Diffusion coefficient of a lattice gas whose particles have two internal states

Each site of an infinite chain is empty (0) or holds one particle, in state X or Y. Strings of adjacent sites change at these rates:
X0 ⇌ 0X: 2 both ways
XY ⇌ YX: 1 both ways
X ⇌ Y: 1/4 forward, 1/12 back
In equilibrium the sites are independent, and 0, X, Y have probabilities 1/3, 1/6, 1/2. Particles are conserved, so there is no gap: if nothing else is conserved, hydrodynamics predicts that a wave of small wave number k relaxes at the rate Dk². Bound the Green–Kubo coefficient D.

Bounds are rounded outwards (lower ones down, upper ones up). Percentages come from the printed bounds, and the one after “at least” is rounded down.

The density is 2/3, and the particle number's variance per site is χ = 2/9. By the Varadhan–Spohn formula, Dχ is the infimum of ΣPc(d + δG)². The sum is over the forward moves, of probability P, rate c and particle displacement d, and δG is the change in any weighted count G of local patterns. G = 0 gives Dχ ≤ (1/18)(2) = 1/9, so D ≤ 1/2.

Upper bounds. Let N count a pattern, with * for any site. Scaling one count optimally removes b²/A, where b = ΣPc·d·δG and A = ΣPc·δG². For G = N(XY) − N(YX), the flux Pc splits by (d, δG), apart from (0, 0), as (0, −2): 1/108, (0, −1): 5/108, (0, 1): 1/108, (1, 0): 1/36, (1, 1): 1/18, (1, 2): 1/36. The distinct gains from a pattern of up to 3 sites that contains no 0, alone or less its mirror image:
G | b | A | D ≤
N(XY) | 1/18 | 17/144 | 0.3824
N(XXY) | 1/108 | 169/5184 | 0.4882
N(XYY) | 1/36 | 37/576 | 0.4460
N(XY) − N(YX) | 1/9 | 7/27 | 0.2858
N(XXY) − N(YXX) | 1/54 | 139/3888 | 0.4569
Together, N(XY) − N(YX) and N(X*Y) − N(Y*X) have A = [[14,−5], [−5,11]]/54 and b = (1/9, 0). The weights −A⁻¹b = (−22/43, −10/43) remove b·A⁻¹b, and give D ≤ 0.2442.

Lower bounds. Take other reversible rates a, of either sign, on the same moves, such that forward minus backward rates in a window equal h(window less its last site) − h(window less its first). Then ΣPa·δG = 0 for every G, and Cauchy–Schwarz gives Dχ ≥ (ΣPad)²/Σ(Pa²/c).
With each rule padded to 2 sites (an odd extra site goes on the right), take a = 1 for X0→0X, 1 for XY→YX, and otherwise 0. Then h = [X], where brackets test a pattern. So Dχ ≥ (1/18)²/(1/9), and D ≥ 1/8.
With each rule padded to 3 sites (an odd extra site goes on the right), take a = 12 for X00→0X0, 12 for X0X→0XX, 12 for X0Y→0XY, 8 for XY0→YX0, 8 for XYX→YXX, 8 for XYY→YXY, 3 for 0XX→0YX, 3 for 0XY→0YY, −3 for XX0→XY0, −3 for YX0→YY0, and otherwise 0. Then h = 12[X*] − 3[XX] − 3[XY] + [YX] + [YY]. So Dχ ≥ (2/3)²/(12), and D ≥ 1/6.

Optimizing over all patterns, or all such rates, within a window:
sites | independent choices of a | D ≥ | D ≤ | seconds
2 | 1 | 0.1250 | 0.2858 | 0.01
3 | 3 | 0.1666 | 0.2411 | 0.01
4 | 10 | 0.1735 | 0.2264 | 0.1
5 | 28 | 0.1941 | 0.2211 | 0.8
6 | 87 | 0.1985 | – | 0.9

So 0.1985 ≤ D ≤ 0.2211, a width of 10% of the upper bound. The uncorrelated estimate G = 0 is too high by at least 126%. With the same rates at other densities (a on 5 sites, G on 4):
density | bound from G = 0 | D ≥ | D ≤
2/11 | 0.5000 | 0.4024 | 0.4172
2/5 | 0.5000 | 0.3006 | 0.3263
6/7 | 0.5000 | 0.1278 | 0.1616
18/19 | 0.5000 | 0.09882 | 0.1326